A rank-one comparison for the transverse-field Ising model on a strip of four triangles

Each site has a spin ½ with Pauli matrices X, Y, Z, and a string is a product of these. Enclose the lowest eigenvalue E₀ of
  (a) H = Z₁Z₂ + 2Z₁Z₃ + 2Z₂Z₃ + Z₂Z₄ + 2Z₃Z₄ + Z₃Z₅ + 2Z₄Z₅ + 2Z₄Z₆ + Z₅Z₆ − 4X₁ − 4X₂ − 4X₃ − 4X₄ − 4X₅ − 4X₆
  (b) H = 2Z₁Z₂ + Z₁Z₃ + Z₂Z₃ + 2Z₂Z₄ + Z₃Z₄ + 2Z₃Z₅ + Z₄Z₅ + Z₄Z₆ + 2Z₅Z₆ − 5X₁ − 4X₂ − 4X₃ − 4X₄ − 4X₅ − 5X₆
  (c) H = 2Z₁Z₂ + 2Z₁Z₃ + 2Z₂Z₃ + Z₂Z₄ + Z₃Z₄ + Z₃Z₅ + 2Z₄Z₅ + 2Z₄Z₆ + 2Z₅Z₆ − 6X₁ − 6X₂ − 5X₃ − 5X₄ − 6X₅ − 6X₆

Bounds, including intermediate ones, are rounded outwards (lower ones down, upper ones up). Percentages come from the rounded numbers as printed.

(a) Write H = T + V, with T the field. Flipping all spins changes neither. In the Z basis and in binary order from all up, with the first spin kept up, V = 14, 8, 6, 4, 0, 2, 0, 6, 0, −6, −4, −6, −6, −4, −2, 4, 6, 0, −2, −4, −4, −2, −4, 2, 0, −6, −4, −6, −2, 0, 2, 8. Adding the two minima gives E₀ ≥ −24 − 6 = −30.

By Perron–Frobenius the ground state is even under that flip, and an even excitation of T's ground state φ reverses at least two X's. In the even sector, T's lowest level is −24 and its next is Δ = 2(4 + 4) = 16 higher, so there T ≥ −8 − 16|φ⟩⟨φ|. With D = V + 17.24, this gives H + 25.24 ≥ D − Δ|φ⟩⟨φ|. As D is positive, the right side is nonnegative just when ⟨φ|D⁻¹|φ⟩ ≤ 1/Δ, and φ weights all configurations equally. Counting equal values of V together, 32⟨φ|D⁻¹|φ⟩ is
  5/11.24 + 6/13.24 + 4/15.24 + 6/17.24 + 3/19.24 + 2/21.24 + 3/23.24 + 2/25.24 + 1/31.24 ≤ 1.9990 ≤ 32/16,
which proves E₀ ≥ −25.24.

For an upper bound, take these blocks side by side (unnormalized, with Z = 1 on ↑):
  3|↑↑↑⟩ + 5|↑↑↓⟩ + 4|↑↓↑⟩ + 4|↑↓↓⟩ + 4|↓↑↑⟩ + 4|↓↑↓⟩ + 5|↓↓↑⟩ + 3|↓↓↓⟩ on sites 1, 2 and 3, with ⟨X₁⟩ = ⟨X₂⟩ = 32/33, ⟨Z₂⟩ = ⟨Z₃⟩ = 0, ⟨X₃⟩ = 31/33, ⟨Z₁Z₂⟩ = 1/33, ⟨Z₁Z₃⟩ = ⟨Z₂Z₃⟩ = −8/33
  3|↑↑↑⟩ + 4|↑↑↓⟩ + 4|↑↓↑⟩ + 5|↑↓↓⟩ + 5|↓↑↑⟩ + 4|↓↑↓⟩ + 4|↓↓↑⟩ + 3|↓↓↓⟩ on sites 4, 5 and 6, with ⟨X₄⟩ = 31/33, ⟨Z₄⟩ = ⟨Z₅⟩ = 0, ⟨X₅⟩ = ⟨X₆⟩ = 32/33, ⟨Z₄Z₅⟩ = ⟨Z₄Z₆⟩ = −8/33, ⟨Z₅Z₆⟩ = 1/33
A term's mean is the product of its parts' means in the blocks. This gives ⟨H⟩ = 1/33 + 2·(−8/33) + 2·(−8/33) + 2·(−8/33) + 2·(−8/33) + 1/33 − 4·(32/33) − 4·(32/33) − 4·(31/33) − 4·(31/33) − 4·(32/33) − 4·(32/33) = −274/11 ≤ −24.9090.

Hence −25.24 ≤ E₀ ≤ −24.9090, a gap of 36% of the trial energy's depth below the lowest level of the field alone (at −24). Numerically (uncertified) E₀ ≈ −25.2097, so the upper bound has 91% of the slack.

(b) Now V = 13, 7, 3, 5, 3, 1, −3, 3, 3, −3, 1, 3, −3, −5, −1, 5, 3, −3, −7, −5, 1, −1, −5, 1, −3, −9, −5, −3, −1, −3, 1, 7. Adding the two minima gives E₀ ≥ −26 − 9 = −35.

In the even sector, T's lowest level is −26 and its next is Δ = 2(4 + 4) = 16 higher, so there T ≥ −10 − 16|φ⟩⟨φ|. With D = V + 17.23, this gives H + 27.23 ≥ D − Δ|φ⟩⟨φ|. Then 32⟨φ|D⁻¹|φ⟩ is
  1/8.23 + 1/10.23 + 4/12.23 + 7/14.23 + 3/16.23 + 5/18.23 + 6/20.23 + 2/22.23 + 2/24.23 + 1/30.23 ≤ 1.9996 ≤ 32/16,
which proves E₀ ≥ −27.23.

For an upper bound, take these blocks side by side:
  3|↑↑↑⟩ + 4|↑↑↓⟩ + 5|↑↓↑⟩ + 4|↑↓↓⟩ + 4|↓↑↑⟩ + 5|↓↑↓⟩ + 4|↓↓↑⟩ + 3|↓↓↓⟩ on sites 1, 2 and 4, with ⟨X₁⟩ = ⟨X₄⟩ = 32/33, ⟨Z₁⟩ = ⟨Z₂⟩ = ⟨Z₄⟩ = 0, ⟨X₂⟩ = 31/33, ⟨Z₁Z₂⟩ = ⟨Z₂Z₄⟩ = −8/33
  3|↑↑↑⟩ + 4|↑↑↓⟩ + 5|↑↓↑⟩ + 4|↑↓↓⟩ + 4|↓↑↑⟩ + 5|↓↑↓⟩ + 4|↓↓↑⟩ + 3|↓↓↓⟩ on sites 3, 5 and 6, with ⟨X₃⟩ = ⟨X₆⟩ = 32/33, ⟨Z₃⟩ = ⟨Z₅⟩ = ⟨Z₆⟩ = 0, ⟨X₅⟩ = 31/33, ⟨Z₃Z₅⟩ = ⟨Z₅Z₆⟩ = −8/33
This gives ⟨H⟩ = 2·(−8/33) + 2·(−8/33) + 2·(−8/33) + 2·(−8/33) − 5·(32/33) − 4·(31/33) − 4·(32/33) − 4·(32/33) − 4·(31/33) − 5·(32/33) = −296/11 ≤ −26.9090.

Hence −27.23 ≤ E₀ ≤ −26.9090, a gap of 35% of the trial energy's depth below the lowest level of the field alone (at −26). Numerically E₀ ≈ −27.1210, so the upper bound has 66% of the slack.

(c) Now V = 15, 7, 5, 5, 3, 3, 1, 9, 3, −5, −3, −3, −5, −5, −3, 5, 5, −3, −5, −5, −3, −3, −5, 3, 1, −7, −5, −5, −3, −3, −1, 7. Adding the two minima gives E₀ ≥ −34 − 7 = −41.

In the even sector, T's lowest level is −34 and its next is Δ = 2(5 + 5) = 20 higher, so there T ≥ −14 − 20|φ⟩⟨φ|. With D = V + 21.12, this gives H + 35.12 ≥ D − Δ|φ⟩⟨φ|. Then 32⟨φ|D⁻¹|φ⟩ is
  1/14.12 + 8/16.12 + 8/18.12 + 1/20.12 + 2/22.12 + 4/24.12 + 4/26.12 + 2/28.12 + 1/30.12 + 1/36.12 ≤ 1.5998 ≤ 32/20,
which proves E₀ ≥ −35.12.

For an upper bound, take these blocks side by side:
  2|↑↑↑⟩ + 3|↑↑↓⟩ + 3|↑↓↑⟩ + 3|↑↓↓⟩ + 3|↓↑↑⟩ + 3|↓↑↓⟩ + 3|↓↓↑⟩ + 2|↓↓↓⟩ on sites 1, 2 and 3, with ⟨X₁⟩ = ⟨X₂⟩ = ⟨X₃⟩ = 30/31, ⟨Z₂⟩ = ⟨Z₃⟩ = 0, ⟨Z₁Z₂⟩ = ⟨Z₁Z₃⟩ = ⟨Z₂Z₃⟩ = −5/31
  2|↑↑↑⟩ + 3|↑↑↓⟩ + 3|↑↓↑⟩ + 3|↑↓↓⟩ + 3|↓↑↑⟩ + 3|↓↑↓⟩ + 3|↓↓↑⟩ + 2|↓↓↓⟩ on sites 4, 5 and 6, with ⟨X₄⟩ = ⟨X₅⟩ = ⟨X₆⟩ = 30/31, ⟨Z₄⟩ = ⟨Z₅⟩ = 0, ⟨Z₄Z₅⟩ = ⟨Z₄Z₆⟩ = ⟨Z₅Z₆⟩ = −5/31
This gives ⟨H⟩ = 2·(−5/31) + 2·(−5/31) + 2·(−5/31) + 2·(−5/31) + 2·(−5/31) + 2·(−5/31) − 6·(30/31) − 6·(30/31) − 5·(30/31) − 5·(30/31) − 6·(30/31) − 6·(30/31) = −1080/31 ≤ −34.8387.

Hence −35.12 ≤ E₀ ≤ −34.8387, a gap of 34% of the trial energy's depth below the lowest level of the field alone (at −34). Numerically E₀ ≈ −34.9970, so the upper bound has 56% of the slack.